Which operators carry a lower bound: 6 electrons in 5 orbitals of thioformamide with its H4–N–C–S dihedral at 180°

Thioformamide (CH₃NS, SMILES NC=S), turned about its N–C bond so that the dihedral H4–N–C–S is 180° (from 0°). Bond lengths in Å: N–C 1.34; C–S 1.63. We keep 6 electrons in 5 localized RHF/def2-SVP orbitals, and freeze the other 26. Filled in the mean field: 1 = σ(N–C), 2 = π(C–S), 3 = p(S). Empty: 4 = π*(N–C–S), 5 = σ*(N–C).

Let a_p and b_p remove an up and a down electron from orbital p, and E_pq = a_p†a_q + b_p†b_q. Then H = Σ h_pq E_pq + ½ Σ (pq|rs) (E_pq E_rs − δ_qr E_ps) is defined by these rounded integrals, with h_pq = h_qp and (pq|rs) = (qp|rs) = (rs|pq). Any others are set to zero. That can drop small repulsion integrals, apart from their mean field, which we add to h. With that and the rounding, this H is only a model of the active space. Energies are in millihartree.
h11 = −2897, h22 = −2120, h33 = −2023, h44 = −1972, h55 = −1653, h13 = 47, h15 = 83, h24 = 70, h35 = −34
(11|11) = 815, (11|22) = 295, (11|33) = 244, (11|44) = 460, (11|55) = 713, (22|22) = 415, (22|33) = 382, (22|44) = 366, (22|55) = 312, (33|33) = 460, (33|44) = 306, (33|55) = 258, (44|44) = 465, (44|55) = 478, (55|55) = 690
(12|12) = 5, (13|13) = 3, (14|14) = 19, (15|15) = 163, (23|23) = 20, (24|24) = 90, (25|25) = 7, (34|34) = 7, (35|35) = 9, (45|45) = 34
(11|13) = 18, (11|15) = 51, (11|24) = −107, (11|35) = 43, (22|13) = −7, (22|15) = −44, (22|24) = 27, (22|35) = −7, (33|13) = −7, (33|15) = −26, (33|24) = 59, (33|35) = −24, (44|13) = −2, (44|15) = −54, (44|24) = −75, (44|35) = 17, (55|13) = 12, (55|15) = 19, (55|24) = −111, (55|35) = 41
(12|14) = −8, (12|25) = −5, (12|45) = 11, (13|15) = 15, (14|25) = 9, (14|45) = −16, (15|24) = 25, (15|35) = 6, (23|34) = 10, (23|45) = −4, (24|35) = −20, (25|34) = −2, (25|45) = −14

E₀ is the lowest energy of this finite-basis H for 6 electrons with total spin 0. ⟨H⟩ is linear in the moments γ_pq = ⟨E_pq⟩ and Γ(pq|rs) = ⟨E_pq E_rs⟩ − δ_qr γ_ps, the spin-free one- and two-electron reduced density matrices (RDMs). As H is real, we can take the state to be real, with γ_pq = γ_qp and Γ(pq|rs) = Γ(rs|pq) = Γ(qp|sr). Minimizing ⟨H⟩ over all values of the moments that meet a chosen set of necessary conditions is a semidefinite program, and gives a lower bound (the variational 2-RDM method, or bootstrap).

Our operators are the excitations E_pq, the triplet excitations M_pq = √6 b_p†a_q, the singlet pairs S_pq = b_q a_p + b_p a_q, the triplet pairs T_pq = √6 a_q a_p, the hole pairs S† and T†, and c_p = √2 a_p and c†. The square roots only clear fractions. Averaging a state over all directions of its spin leaves γ and Γ unchanged, so we always do so, for trial states too. Then γ and Γ determine the averages of our operators' products. Normal ordering gives
⟨E_pq†E_rs⟩ = δ_pr γ_qs + Γ(qp|rs)
⟨M_pq†M_rs⟩ = 3δ_pr γ_qs − Γ(qp|rs) − 2Γ(qs|rp)
⟨S_pq†S_rs⟩ = Γ(pr|qs) + Γ(ps|qr)
⟨T_pq†T_rs⟩ = Γ(pr|qs) − Γ(ps|qr)
For holes, add 2δ_pq w_rs + 2δ_rs w_pq − δ_ps w_rq − δ_rq w_ps to each Γ(pq|rs), where w = δ − γ.

The N-representability conditions that we impose are:
- Sum rules, two for the number of electrons and one for the total spin: R = Σ γ_pp − 6, R_pq = Σ_r Γ(pq|rr) − 5γ_pq and V_pq = Σ_r Γ(pr|rq) + γ_pq are zero.
- Box bounds: 0 ≤ γ_pp ≤ 2, 0 ≤ Γ(pp|qq) ≤ 4, and any other γ is within ±1 and Γ within ±2.
- ⟨A†A⟩ ≥ 0 for each single operator A above.
- The square O†O has ⟨O†O⟩ ≥ 0 for every real combination O of the operators in a chosen basis, so that their moment matrix ⟨A†B⟩ is positive semidefinite. It has a block for each type of operator, and the constant 1 counts as type E. Complete blocks give the P (S, T), Q (S†, T†) and G (E, M) conditions.

This H is small enough to diagonalize, so we do that first. To make a trial state, we take the main kets of the exact lowest state, and optimize and round their amplitudes. This trial state, which we don't normalize, gives an upper bound. In its kets, pq creates the singlet pair a_p†b_q† + a_q†b_p†, and pp creates a_p†b_p†.
ψ = 500|11 22 33⟩ − 67|11 33 44⟩ − 33|22 33 55⟩ − 17|11 24 33⟩ + 6|11 24 35⟩ + 5|33 44 55⟩ + 4|12 33 45⟩ − 4|22 33 44⟩ + 3|11 35 44⟩ − 2|11 22 55⟩ + 2|13 22 55⟩ − 2|15 24 33⟩
Its energy is U ≈ −8786.954, and its correlation energy, counted from its first ket, is 25. The orbitals hold 1.99, 1.96, 2.00, 0.04 and 0.01 electrons. By the gap we mean U minus the lower bound, and by a gain or loss a rise or fall of the lower bound. We also use E₀ to judge our progress and decide when to stop.

We start with all 111 operators in the basis. The bound is then −8787.945, and the gap is 0.991. Adding the T1 and T2 conditions as well, ⟨O†O + OO†⟩ ≥ 0 for every cubic O, would leave 0.129. The question is which of our operators the bound needs, if we let the gap grow to a limit of about 6.3. Choices are made before rounding, and ties or very near ties are broken arbitrarily. Gains, losses and computed bounds follow from the rounded gaps, so a very small gain or loss shows as zero. Moments, matrix entries, weights and other diagnostics are each rounded from unrounded values, so they can disagree in the last digits, or show as zero when small. Numbers are computed in floating point unless they are called proved. Proved bounds are rounded outwards, and the windows between them come from the printed numbers, as do percentages. By the minimizer we mean the optimal moments, taken near their analytic centre if they aren't unique.

Leaving aside the smallest blocks:
block | operators | gap without it | gap with no other block
E | 26 | 12.65 | 29.74
M | 25 | 2.467 | 82.7
S | 15 | 1.499 | 1476
S† | 15 | 2.214 | 1289
T | 10 | 0.991 | 4520
T† | 10 | 1.849 | 4375

The dual solution is a certificate: it writes ⟨H⟩ as the bound plus nonnegative terms, such as weighted squares. A term's slack is its value in ψ, so the slacks add up to the gap and show where the bound, or ψ, falls short. In a tight certificate, an operator's square can therefore have a large weight only if the operator nearly annihilates ψ. A certificate's split into squares isn't unique, so squares that we quote in different places can come from different splits.

These are some of the certificate's main squares:
weight | operator | slack
419 | E15 − 0.15 E35 + 0.1 E55 − 0.11 + … | 0.05
147 | S11† + 0.27 S13† + 0.15 S15† + 0.1 S35† + … | 0.06
142 | M15 + 0.12 M35 − 0.07 M51 − 0.07 M55 + … | 0.09
141 | E24 − 0.86 E11 − 0.86 E55 + 1.49 + … | 0.08
89 | M44 + 0.76 M33 + 0.75 M55 + 0.67 M22 + … | 0.05
30 | M24 − 0.69 M55 − 0.63 M33 + 0.46 M31 + … | 0.03
19 | S22† + 0.33 S24† − 0.26 S13† − 0.18 S35† + … | 0.004
Since E15 puts an electron into the nearly full σ(N–C), it nearly annihilates ψ, and its square averages to only 0.0092 there.
Since S11† puts an electron into the nearly full σ(N–C), it nearly annihilates ψ, and its square averages to only 0.018 there.
To see why M15 and M51 go together, note that M15|22 33 55⟩ = −M51|11 22 33⟩. These kets have amplitudes −33 and 500 in ψ, so they cancel in M15 − 0.066 M51. Its square averages to 0.00054 in ψ, against 0.027 for M15 alone.

Losses from leaving out sum rules instead: the R_pp → 0.000; the other R_pq → 0.000; the spin rules → 0.492; all but R → 1.308.

We first remove the whole of blocks T, c and c†, which leaves a gap of 0.991. We then try removing each operator in turn, and drop E13, E23, E33, E43, M11, M12, M14, M21, M23, M25, M32, M34, M41, M43, M45, M52, M54, S13, S14, S25, S34, S35, S12†, S14† and S25†, which add little. That leaves a gap of 1.020. From here we remove one operator at a time. Removing an operator is like adding an infinite ε to its diagonal entry in the moment matrix. As ε grows, the bound falls at the rate Z, the operator's diagonal entry in the certificate's Gram matrix. But Z shrinks as other operators take over, at first over the range r = −Z/(dZ/dε). So Zr is a rough guide to the loss. It is usually too low, and far too low if the others can't take over fully. One extra solve gives Z and r for every operator, from the interior-point solver's Hessian on the central path at a barrier weight of gap/200. The first time, we try every removal by solving again. After that we try the four with the least Zr, five at random, and those that lost least when last tried. We take the one that loses least, and the tables show it with a random sample of the others that we tried.

Next we remove these, with the gap after each: E31 → 1.023; E52 → 1.030; S23 → 1.042; E41 → 1.057; E34 → 1.061; E25 → 1.073; S33 → 1.087; T13† → 1.113.

With 58 operators left, the gap is 1.113. We try 10 removals, and show 8.
operator | Z | r | Zr | loss
E14 | 8.0 | 0.0026 | 0.021 | 0.030
E22 | 5.0 | 0.0019 | 0.010 | 0.019
E44 | 8.4 | 0.0019 | 0.016 | 0.034
M13 | 0.92 | 0.014 | 0.013 | 0.028
S15† | 134 | 0.00063 | 0.084 | 0.117
S22† | 50 | 0.0048 | 0.24 | 40.3
S33† | 89 | 0.0076 | 0.68 | 94.1
T24† | 105 | 0.00011 | 0.012 | 0.111
We remove E22, which counts the electrons in π(C–S). That makes the constant matter more: its loss rises from 0.094 to 0.363.
The new minimizer has Γ(44|55) = 0.0047 (0.0015 in ψ) and Γ(11|44) = 0.0793 (0.0764 in ψ). For A = E55, B = E11, C = E22 and D = E44,
⟨A†A⟩ = γ55 + Γ(55|55) = 0.01952
⟨A†B⟩ = Γ(11|55) = 0.00204, ⟨B†B⟩ = γ11 + Γ(11|11) = 3.98014
⟨A†C⟩ = Γ(22|55) = 0.01871, ⟨B†C⟩ = Γ(11|22) = 3.90182, ⟨C†C⟩ = γ22 + Γ(22|22) = 3.91451
⟨A†D⟩ = Γ(44|55) = 0.00473, ⟨B†D⟩ = Γ(11|44) = 0.07934, ⟨C†D⟩ = Γ(22|44) = 0.00549, ⟨D†D⟩ = γ44 + Γ(44|44) = 0.07929
So O = A + 0.9B − 0.9C − 0.9D has ⟨O†O⟩ = −0.00069, against 0.0017 in ψ.

With 57 operators left, the gap is 1.132. We try 15 removals, and show 8.
operator | Z | r | Zr | loss
1 | 396 | 0.00043 | 0.17 | 0.363
E32 | 11 | 0.0031 | 0.034 | 0.103
M13 | 1.1 | 0.016 | 0.018 | 0.038
M31 | 11 | 0.0077 | 0.085 | 0.138
M53 | 0.0091 | 4.1 | 0.037 | 0.061
S12 | 0.034 | 0.68 | 0.023 | 0.045
T23† | 275 | 0.022 | 6.1 | 0.962
T24† | 109 | 0.00011 | 0.012 | 0.130
We remove M13, which moves an electron from p(S) to σ(N–C) and flips its spin.
The new minimizer has Γ(12|43) = 0.009 (0.000 in ψ; coefficient 0 in ⟨H⟩) and Γ(13|42) = 0.010 (0.000 in ψ; coefficient 0 in ⟨H⟩). For A = M24, B = M13 and C = M42,
⟨A†A⟩ = 3γ44 − 2Γ(22|44) − Γ(24|42) = 0.111
⟨A†B⟩ = −2Γ(12|43) − Γ(13|42) = −0.027, ⟨B†B⟩ = 3γ33 − 2Γ(11|33) − Γ(13|31) = 0.028
⟨A†C⟩ = −3Γ(24|24) = 0.798, ⟨B†C⟩ = −Γ(13|24) − 2Γ(14|23) = 0.00, ⟨C†C⟩ = 3γ22 − 2Γ(22|44) − Γ(24|42) = 5.87
So O = A + 0.6B − 0.14C has ⟨O†O⟩ = −0.020, against 0.011 in ψ.

With 56 operators left, the gap is 1.170. We try 10 removals, and show 6.
operator | Z | r | Zr | loss
E14 | 6.4 | 0.0029 | 0.019 | 0.043
E15 | 401 | 0.0031 | 1.2 | 5.39
S12 | 0.034 | 0.66 | 0.022 | 0.049
S24 | 5.2 | 0.0042 | 0.022 | 1.660
S15† | 155 | 0.00093 | 0.14 | 0.183
S35† | 23 | 0.0044 | 0.10 | 0.174
We remove E14, which moves an electron from π*(N–C–S) to σ(N–C).
The new minimizer has Γ(14|23) = −0.0023 (0.0000 in ψ; coefficient 0 in ⟨H⟩) and Γ(14|41) = −0.0406 (−0.0384 in ψ; coefficient 19 in ⟨H⟩, counting every term with this moment). For A = E14, B = E32 and C = E54,
⟨A†A⟩ = γ44 + Γ(14|41) = 0.0010
⟨A†B⟩ = Γ(14|23) = −0.0023, ⟨B†B⟩ = γ22 + Γ(23|32) = 0.0015
⟨A†C⟩ = Γ(14|45) = 0.002, ⟨B†C⟩ = Γ(23|54) = 0.005, ⟨C†C⟩ = γ44 + Γ(45|54) = 0.04
So O = A + B − 0.2C has ⟨O†O⟩ = −0.0033, against 0.00090 in ψ.

With 55 operators left, the gap is 1.213. We try 12 removals, and show 8.
operator | Z | r | Zr | loss
E21 | 4.7 | 0.018 | 0.085 | 0.113
M51 | 0.72 | 1.1 | 0.79 | 0.991
M53 | 0.011 | 4.2 | 0.046 | 0.095
S12 | 0.038 | 0.64 | 0.024 | 0.056
S15 | 10 | 0.0021 | 0.021 | 0.503
S24 | 5.2 | 0.0040 | 0.021 | 1.764
S24† | 24 | 0.0036 | 0.086 | 40.8
T24† | 109 | 0.00012 | 0.013 | 0.115
We remove S12, which takes a singlet pair from σ(N–C) and π(C–S).
The new minimizer has Γ(14|25) = −0.037 (−0.008 in ψ; coefficient 18 in ⟨H⟩) and Γ(15|24) = −0.047 (−0.032 in ψ; coefficient 50 in ⟨H⟩). For A = S45 and B = S12,
⟨A†A⟩ = Γ(44|55) + Γ(45|54) = 0.0012
⟨A†B⟩ = Γ(14|25) + Γ(15|24) = −0.084, ⟨B†B⟩ = Γ(11|22) + Γ(12|21) = 1.95
So O = A + 0.04B has ⟨O†O⟩ = −0.0024, against 0.0013 in ψ.

Next we remove S45, which leaves a gap of 1.269.

With 53 operators left, the gap is 1.269. We try 11 removals, and show 6.
operator | Z | r | Zr | loss
1 | 336 | 0.00044 | 0.15 | 0.301
E32 | 7.2 | 0.0029 | 0.021 | 0.059
E45 | 18 | 0.0042 | 0.076 | 0.092
S13† | 13 | 0.0012 | 0.016 | 0.066
S24† | 26 | 0.0039 | 0.10 | 40.7
S34† | 23 | 0.0064 | 0.15 | 0.130
We remove E32, which moves an electron from π(C–S) to p(S).
The new minimizer has Γ(12|45) = −0.017 (−0.008 in ψ; coefficient 22 in ⟨H⟩) and Γ(12|23) = 0.0018 (0.0001 in ψ; coefficient 0 in ⟨H⟩). For A = E32, B = E12 and C = E54,
⟨A†A⟩ = γ22 + Γ(23|32) = 0.0016
⟨A†B⟩ = Γ(12|23) = 0.0018, ⟨B†B⟩ = γ22 + Γ(12|21) = 0.0101
⟨A†C⟩ = Γ(23|54) = 0.0058, ⟨B†C⟩ = Γ(12|45) = −0.0168, ⟨C†C⟩ = γ44 + Γ(45|54) = 0.041
So O = A − 0.7B − 0.4C has ⟨O†O⟩ = −0.0035, against 0.0042 in ψ.

With 52 operators left, the gap is 1.328. We try 14 removals, and show 9.
operator | Z | r | Zr | loss
M24 | 18 | 0.0040 | 0.072 | 0.550
M53 | 0.011 | 4.2 | 0.046 | 0.085
S11 | 0.15 | 0.67 | 0.10 | 0.312
S24 | 4.4 | 0.0053 | 0.023 | 1.75
S11† | 130 | 0.0056 | 0.73 | 7.28
S13† | 22 | 0.0018 | 0.040 | 0.044
S45† | 0.061 | 1.8 | 0.11 | 0.129
T12† | 9.2 | 0.0032 | 0.029 | 0.203
T24† | 110 | 0.00014 | 0.015 | 8.15
We remove S13†, which puts a singlet pair into σ(N–C) and p(S).
The new minimizer has Γ(11|13) = −0.0003 (0.0003 in ψ; coefficient 36 in ⟨H⟩) and Γ(15|35) = −0.012 (−0.008 in ψ; coefficient 12 in ⟨H⟩). For A = S13†, B = S11† and C = S55†,
⟨A†A⟩ = 2 − γ11 − γ33 + Γ(11|33) + Γ(13|31) = 0.0000
⟨A†B⟩ = −2γ13 + 2Γ(11|13) = −0.0004, ⟨B†B⟩ = 4 − 4γ11 + 2Γ(11|11) = 0.0196
⟨A†C⟩ = 2Γ(15|35) = −0.023, ⟨B†C⟩ = 2Γ(15|15) = −0.265, ⟨C†C⟩ = 4 − 4γ55 + 2Γ(55|55) = 3.97
So O = A + 0.6B + 0.05C has ⟨O†O⟩ = −0.0017, against 0.00027 in ψ.

With 51 operators left, the gap is 1.372. We try 14 removals, and show 7.
operator | Z | r | Zr | loss
E45 | 21 | 0.0047 | 0.10 | 0.109
E54 | 3.8 | 0.016 | 0.061 | 0.112
M22 | 39 | 0.0046 | 0.18 | 101.3
M33 | 49 | 0.0037 | 0.18 | 100.1
M53 | 0.012 | 4.6 | 0.055 | 0.123
S22 | 0.14 | 0.49 | 0.069 | 0.312
S24 | 5.1 | 0.0052 | 0.027 | 1.81
We remove E45, which moves an electron from σ*(N–C) to π*(N–C–S).
The new minimizer has Γ(12|45) = −0.019 (−0.008 in ψ; coefficient 22 in ⟨H⟩). For A = E12, B = E45, C = E21 and D = E54,
⟨A†A⟩ = γ22 + Γ(12|21) = 0.0104
⟨A†B⟩ = Γ(12|54) = −0.0004, ⟨B†B⟩ = γ55 + Γ(45|54) = 0.0099
⟨A†C⟩ = Γ(12|12) = 0.0079, ⟨B†C⟩ = Γ(12|45) = −0.0190, ⟨C†C⟩ = γ11 + Γ(12|21) = 0.041
⟨A†D⟩ = Γ(12|45) = −0.0190, ⟨B†D⟩ = Γ(45|45) = 0.0056, ⟨C†D⟩ = Γ(12|54) = 0.000, ⟨D†D⟩ = γ44 + Γ(45|54) = 0.040
So O = A − B − 0.6C + 0.5D has ⟨O†O⟩ = −0.011, against 0.023 in ψ.

With 50 operators left, the gap is 1.481. We try 11 removals, and show 6.
operator | Z | r | Zr | loss
E11 | 81 | 0.0022 | 0.18 | 1.469
E21 | 1.0 | 0.024 | 0.024 | 0.023
M53 | 0.012 | 4.6 | 0.055 | 0.124
S15 | 13 | 0.0028 | 0.036 | 0.510
S55† | 0.67 | 1.0 | 0.67 | 1.206
T12† | 8.0 | 0.0047 | 0.038 | 0.202
We remove E21, which moves an electron from σ(N–C) to π(C–S).
The new minimizer has Γ(12|45) = −0.020 (−0.008 in ψ; coefficient 22 in ⟨H⟩). For A = E12, B = E54 and C = E21,
⟨A†A⟩ = γ22 + Γ(12|21) = 0.0104
⟨A†B⟩ = Γ(12|45) = −0.0204, ⟨B†B⟩ = γ44 + Γ(45|54) = 0.0400
⟨A†C⟩ = Γ(12|12) = 0.0087, ⟨B†C⟩ = Γ(12|54) = 0.000, ⟨C†C⟩ = γ11 + Γ(12|21) = 0.041
So O = A + 0.5B − 0.2C has ⟨O†O⟩ = −0.0018, against 0.012 in ψ.

Next we remove these, with the gap after each: E54 → 1.507; E12 → 1.507; M53 → 1.638.

With 46 operators left, the gap is 1.638. We try 15 removals, and show 6.
operator | Z | r | Zr | loss
E11 | 91 | 0.0023 | 0.21 | 1.43
E44 | 2.3 | 0.050 | 0.12 | 0.145
S24 | 6.2 | 0.0065 | 0.040 | 1.97
S44 | 7.2 | 0.012 | 0.086 | 58.3
S24† | 16 | 0.0035 | 0.056 | 64.8
S45† | 0.074 | 2.1 | 0.16 | 0.216
We remove E44, which counts the electrons in π*(N–C–S).

Next we remove S11, which leaves a gap of 2.040.

With 44 operators left, the gap is 2.040. We try 15 removals, and show 6.
operator | Z | r | Zr | loss
E42 | 3.5 | 1.3 | 4.6 | 10.35
E53 | 0.18 | 1.5 | 0.27 | 0.397
S15 | 12 | 0.0027 | 0.032 | 0.455
S24† | 18 | 0.0047 | 0.085 | 96.1
S45† | 0.10 | 2.3 | 0.23 | 0.316
T45† | 0.034 | 8.0 | 0.27 | 0.372
We remove S45†, which puts a singlet pair into π*(N–C–S) and σ*(N–C).
The new minimizer has Γ(25|34) = 0.03 (−0.02 in ψ; coefficient −4 in ⟨H⟩). For A = S23† and B = S45†,
⟨A†A⟩ = 2 − γ22 − γ33 + Γ(22|33) + Γ(23|32) = 0.0006
⟨A†B⟩ = Γ(24|35) + Γ(25|34) = 0.105, ⟨B†B⟩ = 2 − γ44 − γ55 + Γ(44|55) + Γ(45|54) = 1.94
So O = A − 0.05B has ⟨O†O⟩ = −0.0051, against 0.0029 in ψ.

With 43 operators left, the gap is 2.356. We try 15 removals, and show 9.
operator | Z | r | Zr | loss
E55 | 108 | 0.0049 | 0.53 | 1.38
S15 | 12 | 0.0044 | 0.053 | 0.522
S22 | 0.13 | 1.4 | 0.18 | 0.419
S24 | 8.7 | 0.033 | 0.29 | 2.81
S11† | 145 | 0.012 | 1.7 | 85.5
S15† | 144 | 0.0010 | 0.14 | 0.367
T15† | 43 | 0.0017 | 0.073 | 8.16
T35† | 13 | 0.0056 | 0.073 | 8.16
T45† | 0.018 | 7.3 | 0.13 | 0.194
We remove T45†, which puts a triplet pair into π*(N–C–S) and σ*(N–C).
The new minimizer has Γ(22|33) = 3.905 (3.922 in ψ) and Γ(23|32) = −1.952 (−1.961 in ψ; coefficient 20 in ⟨H⟩). For A = T23† and B = T45†,
⟨A†A⟩ = 6 − 3γ22 − 3γ33 + Γ(22|33) − Γ(23|32) = 0.0007
⟨A†B⟩ = Γ(24|35) − Γ(25|34) = 0.112, ⟨B†B⟩ = 6 − 3γ44 − 3γ55 + Γ(44|55) − Γ(45|54) = 5.84
So O = A − 0.02B has ⟨O†O⟩ = −0.0014, against 0.00064 in ψ.

With 42 operators left, the gap is 2.550. We try 13 removals, and show 5.
operator | Z | r | Zr | loss
E42 | 4.2 | 2.1 | 8.8 | 17.83
M24 | 23 | 0.019 | 0.44 | 1.81
M55 | 46 | 0.0030 | 0.14 | 0.62
S22 | 0.13 | 1.4 | 0.18 | 0.407
T12† | 9.3 | 0.012 | 0.11 | 18.47
We remove S22, which takes a singlet pair from π(C–S). That makes S22† matter more: its loss rises from 50.8 to 84.2.
The new minimizer has Γ(45|45) = −0.020 (0.001 in ψ; coefficient 34 in ⟨H⟩), Γ(25|25) = −0.05 (0.00 in ψ; coefficient 7 in ⟨H⟩), Γ(22|22) = 1.95, Γ(24|24) = −0.27, Γ(44|44) = 0.042 and Γ(55|55) = 0.010. For O = S44 + 0.9 S55 + 0.2 S22,
⟨O†O⟩ = 2Γ(44|44) + 1.62Γ(55|55) + 0.08Γ(22|22) + 3.6Γ(45|45) + 0.8Γ(24|24) + 0.72Γ(25|25) = 0.084 + 0.016 + 0.156 − 0.072 − 0.216 − 0.036 = −0.068, against 0.035 in ψ.

With 41 operators left, the gap is 2.957. We try 13 removals, and show 7.
operator | Z | r | Zr | loss
M31 | 14 | 0.042 | 0.59 | 200.6
M33 | 70 | 0.0070 | 0.49 | 100.4
M35 | 34 | 0.037 | 1.3 | 207.6
S15 | 16 | 0.0046 | 0.074 | 0.59
S55 | 12 | 0.053 | 0.64 | 61.2
T34† | 140 | 0.020 | 2.8 | 1.84
T35† | 14 | 0.015 | 0.21 | 8.51
We remove S15, which takes a singlet pair from σ(N–C) and σ*(N–C).
The new minimizer has Γ(14|54) = 0.043 (0.00 in ψ; coefficient −32 in ⟨H⟩), Γ(11|55) = 0.00, Γ(15|51) = 0.00 and Γ(44|44) = 0.04. For O = S15 − 0.6 S44,
⟨O†O⟩ = [Γ(11|55) + Γ(15|51)] + 0.72Γ(44|44) − 2.4Γ(14|54) = 0.000 + 0.029 − 0.103 = −0.074, against 0.027 in ψ.

With 40 operators left, the gap is 3.55. We try 13 removals, and show 8.
operator | Z | r | Zr | loss
E53 | 0.54 | 1.8 | 1.0 | 1.62
M51 | 1.1 | 3.0 | 3.3 | 4.43
S55 | 13 | 0.048 | 0.62 | 60.7
S23† | 141 | 0.024 | 3.4 | 1.37
S34† | 26 | 0.035 | 0.91 | 1.37
T14† | 13 | 0.014 | 0.18 | 0.74
T24† | 106 | 0.00034 | 0.036 | 15.99
T35† | 11 | 0.015 | 0.17 | 8.55
We remove T14†, which puts a triplet pair into σ(N–C) and π*(N–C–S). That makes E15 matter more: its loss rises from 7.53 to 68.4.
The new minimizer has Γ(12|43) = 0.04 (0.00 in ψ; coefficient 0 in ⟨H⟩) and γ44 = 0.049 (0.039 in ψ). For A = T23† and B = T14†,
⟨A†A⟩ = 6 − 3γ22 − 3γ33 + Γ(22|33) − Γ(23|32) = 0.001
⟨A†B⟩ = Γ(12|43) − Γ(13|42) = 0.019, ⟨B†B⟩ = 6 − 3γ11 − 3γ44 + Γ(11|44) − Γ(14|41) = 0.006
So O = A − 0.9B has ⟨O†O⟩ = −0.028, against 0.023 in ψ.

With 39 operators left, the gap is 4.29. We try 9 removals, and show 8.
operator | Z | r | Zr | loss
M33 | 55 | 0.012 | 0.66 | 100.7
M55 | 31 | 0.010 | 0.31 | 24.82
S23† | 144 | 0.025 | 3.6 | 1.22
S35† | 14 | 0.011 | 0.15 | 24.17
T15† | 44 | 0.0034 | 0.15 | 8.40
T24† | 101 | 0.00042 | 0.042 | 16.00
T34† | 136 | 0.019 | 2.6 | 1.10
T35† | 9.3 | 0.014 | 0.13 | 8.39
We remove T34†, which puts a triplet pair into p(S) and π*(N–C–S). That makes the constant matter more: its loss rises from 20.18 to 315.
The new minimizer has γ44 = 0.058 (0.039 in ψ). For A = T34† and B = T25†,
⟨A†A⟩ = 6 − 3γ33 − 3γ44 + Γ(33|44) − Γ(34|43) = 0
⟨A†B⟩ = Γ(23|54) − Γ(24|53) = 0.053, ⟨B†B⟩ = 6 − 3γ22 − 3γ55 + Γ(22|55) − Γ(25|52) = 0.14
So O = A − 0.3B has ⟨O†O⟩ = −0.019, against 0.0056 in ψ.

Every removal that we try now would take the gap past our limit, so we stop. A check of all the removals shows that the cheapest, of S23†, would raise it to 6.88. We end with these 38 operators, for which the bound is −8792.34 and the gap is 5.39:
Block E: 1, E11, E15, E24, E35, E42, E51, E53, E55
Block M: M15, M22, M24, M31, M33, M35, M42, M44, M51, M55
Block S: S24, S44, S55
Block S†: all but S12†, S13†, S14†, S25† and S45†
Block T†: all but T13†, T14†, T34† and T45†

Losses don't add. Two operators that can stand in for each other lose more together than the sum, and two that need each other lose less. We try a random 40 of the 393 pairs that share an orbital or a block. These are the three that lose most relative to the sum, the two that lose least, and two more at random:
A | B | without A | without B | without both
E42 | E51 | 18.21 | 2.99 | 94.4
E42 | E53 | 18.21 | 1.73 | 86.8
E55 | T15† | 381 | 8.05 | 390
M22 | T25† | 192.1 | 113.1 | 237.2
M33 | S23† | 101.6 | 1.49 | 173.9
M55 | T35† | 24.7 | 8.04 | 32.7
S22† | S33† | 84.5 | 100.4 | 144.6

For a proof in whole numbers, we take the conditions that we chose, and leave out operators or split blocks wherever that loses little. We then search for whole numbers near their sum-of-squares certificate for 40⟨H⟩, by lattice reduction and simulated annealing, having found nothing good enough for 4⟨H⟩, 10⟨H⟩ or 20⟨H⟩. Each Gram matrix Z below is given by its lower triangle. It is positive semidefinite, since in Gaussian elimination every pivot is positive, and so Σ Z_AB ⟨A†B⟩ ≥ 0.

1: 43553
E15: −9186 13869
E55: −21496 4290 10630
E11: −21448 4643 10589 10568
E24: 9320 720 −4472 −4457 5651
E35: −1271 −1541 720 547 −677 4443
E42: 1153 624 −565 −540 873 −448 174
E51: −437 975 204 226 196 −41 60 74
E53: −565 179 266 271 −312 58 −43 5 22
Pivots: 43553, 11932, 15, 2.6, 269, 45, 0.13, 0.01, 0.001

M15: 8505
M33: 3382 4118
M44: 3438 3842 3764
M22: 3130 3416 3141 3020
M55: 3519 2234 2056 1679 2564
M35: −73 602 326 646 318 1389
M24: −234 1099 1270 683 215 80 1144
M31: −414 333 266 333 −424 −533 0 780
M51: −607 −273 −275 −247 −270 −34 −8 52 45
M42: −172 −176 −211 −120 −95 40 −129 0 14 21
Pivots: 8505, 2773, 166, 145, 112, 416, 4.6, 17, 0.02, 0.00004

S55: 424
S44: 318 242
S24: −304 −233 227
Pivots: 424, 3.5, 1.9

S15†: 8042
S33†: 0 4238
S11†: −4759 30 3295
S22†: −100 200 50 2251
S24†: 400 200 −160 1186 710
S35†: 23 −406 −321 0 −120 366
S44†: −320 70 190 270 123 0 45
S55†: −338 61 232 70 24 −25 22 19
Pivots: 8042, 4238, 479, 2240, 44, 49, 0.0008, 0.001

S23†: 5320
S34†: 2566 1238
Pivots: 5320, 0.34

T23†: 5586
T12†: 133 880
T25†: −640 −120 86
Pivots: 5586, 877, 0.16

T24†: 4023
T35†: −40 1048
T15†: 40 −299 167
Pivots: 4023, 1048, 81

Single squares, with |O|² = O†O: 2822|E45|²
Sum rules: −27778 R + 5517 R11 + 372 R13 + 2006 R15 + 5403 R22 + 1434 R24 + 5803 R33 + 2012 R35 + 12883 R44 + 10349 R55 − 6375 V11 + 1066 V13 + 11372 V15 + 7455 V22 − 640 V24 + 7275 V33 + 1304 V35 + 7135 V44 − 373 V55
Subtract the averages of all these from 40⟨H⟩. For example, these coefficients of 40⟨H⟩ split as follows:
Γ(11|24): −8560 = −9994 (E) + 1434 (sum rules)
Γ(15|15): 6520 = 1950 (E) + 3642 (M) + 928 (S†)
Γ(23|32): 800 = −13664 (M) + 5320 (S†) − 5586 (T†) + 14730 (sum rules)
Γ(24|24): 3600 = 1746 (E) + 774 (M) + 1080 (S†)
Γ(24|33): 4720 = −1846 (M) + 5132 (S†) + 1434 (sum rules)
The remainder is −351705 + 17γ55 + 2Γ(11|13) + 367Γ(11|55) − 2Γ(13|35) − 2Γ(14|43) + 6Γ(22|44), which by the box bounds is at least −351717.
So E₀ ≥ −351717/40. The computed bound was −8792.34, so this shorter proof gives up 0.59.

With the trial state, we have proved −8792.93 ≤ E₀ ≤ −8786.95, a window of 5.98, or 24% of ψ's correlation energy. Our earlier diagonalization gave E₀ ≈ −8787.08, so the lower bound is off by 5.85 and the upper by 0.13.